Do 3sσ and 4fπ cross in ON¹⁴⁺?

An electron in ℝ³ has H = −½Δ − 8/r_A − 7/r_B in atomic units, with A and B fixed R apart. In ξ = (r_A+r_B)/R and η = (r_B−r_A)/R, the level 3sσ has axial angular momentum m = 0, 2 nodes in ξ and no node in η, and 4fπ has m = 1, no node in ξ and 2 nodes in η (the names are those of the united atom). Are their energies E(R) ever equal?

Bounds are rounded outwards (lower ones down, upper ones up). The column "apart by at least" and the percentage come from the printed bounds.

3sσ starts from charge 15's 3s as −25/2 + (2800/9)R². At large R, 3sσ becomes A's n = 3 parabolic state with n₁ = 2, n₂ = 0, at −32/9. There it is about −32/9 − 7/R + 63/(8R²).
4fπ starts from charge 15's 4f as −225/32 − (15/16)R². 2pπ, 3dπ and 4fπ never cross, so at large R they end at −8 (n = 2 on A), −49/8 (n = 2 on B) and −32/9 (n = 3 on A), 4fπ with parabolic numbers n₁ = 0, n₂ = 1. There it is about −32/9 − 7/R − 63/(16R²).
These series put 3sσ lower at small R and 4fπ lower at large R.

With E = −2p²/R², 2r_Ar_B(H−E) is the sum of X = −∂(ξ²−1)∂ + m²/(ξ²−1) + p²(ξ²−1) − 15Rξ on ξ > 1 and Y = −∂(1−η²)∂ + m²/(1−η²) + p²(1−η²) − Rη on |η| < 1. 3sσ pairs X's third eigenvalue α with Y's lowest β, and 4fπ the lowest with the third. As α + β grows with p and vanishes at the level, a level is above a trial energy exactly when its α + β > 0 there. On Laguerre and Legendre series, X and Y are diagonal plus a sum of squares. Dropping the squares beyond a cut gives exact floors under α and β, and zeroing the coefficients beyond it gives ceilings.
At R = 0.6 and p = 1.2, 3sσ has α ≤ −1.2 and β ≤ 0.9, so α + β ≤ −0.3; 4fπ has α ≥ −11.8 and β ≥ 12.7, so α + β ≥ 0.9. So 3sσ < −2(1.2/0.6)² < 4fπ.
At R = 1 and p = 1.95, 3sσ has α ≥ −0.8 and β ≥ 1.9, so α + β ≥ 1.1; 4fπ has α ≤ −14.3 and β ≤ 14.1, so α + β ≤ −0.2. So 4fπ < −2(1.95/1)² < 3sσ.
Hence they cross between 0.6 and 1. At 1, cuts at N Laguerre and L Legendre terms give:
N | L | 4fπ | 3sσ | apart by at least | time
4 | 4 | [−9.11, −7.75] | [−7.16, −7.12] | 0.59 | 10 ms
4 | 6 | [−7.788, −7.784] | [−7.128, −7.127] | 0.656 | 10 ms

Bisecting [0.6, 1], with cuts that enclose each level to 1/30 of their difference before rounding:
R | 3sσ | 4fπ | lower | N, L (each the larger of the two levels')
0.8 | [−7.616, −7.614] | [−7.587, −7.585] | 3sσ | 4, 6
0.9 | [−7.36, −7.35] | [−7.70, −7.69] | 4fπ | 4, 5
0.85 | [−7.49, −7.48] | [−7.65, −7.63] | 4fπ | 4, 5
0.82 | [−7.561, −7.559] | [−7.609, −7.607] | 4fπ | 4, 6
0.81 | [−7.5879, −7.5876] | [−7.5967, −7.5966] | 4fπ | 5, 7
0.805 | [−7.602, −7.601] | [−7.592, −7.591] | 3sσ | 5, 7
0.808 | [−7.5932, −7.5931] | [−7.5945, −7.5944] | 4fπ | 5, 7
0.806 | [−7.5988, −7.5986] | [−7.5923, −7.5922] | 3sσ | 5, 7
A crossing lies in [0.806, 0.808], a range of 0.25%. The product RE falls as R grows, by the virial theorem, so the energy there is between 0.808×(−7.5932)/0.806 ≥ −7.613 and 0.806×(−7.5986)/0.808 ≤ −7.579, using long cuts for 3sσ's floor at 0.808 and its ceiling at 0.806.

There, uncertified, 3sσ has kinetic energy 5.36, ⟨ξ⟩ = 2.33 and ⟨η⟩ = 0.39 in its eigenfunctions of X and Y, and 4fπ has 8.48, 2.27 and −0.01, so the slopes differ by 3.12/0.806 ≈ 3.9.

Since RE falls, on a stretch [x, y] the difference 3sσ − 4fπ is at least (y × 3sσ's floor at y − x × 4fπ's ceiling at x)/y:
on [1.51, 2], (1.51×7.9 − 2×5.9)/2 ≥ 0.0645;
on [1.26, 1.51], (1.26×7.9 − 1.51×6.4)/1.51 ≥ 0.192;
on [1.11, 1.26], (1.11×7.8 − 1.26×6.7)/1.26 ≥ 0.171;
on [1.011, 1.11], (1.011×7.79 − 1.11×6.91)/1.11 ≥ 0.185;
on [1, 1.011], (1×7.78 − 1.011×7.11)/1.011 ≥ 0.585.
That excludes a crossing from 1 to 2.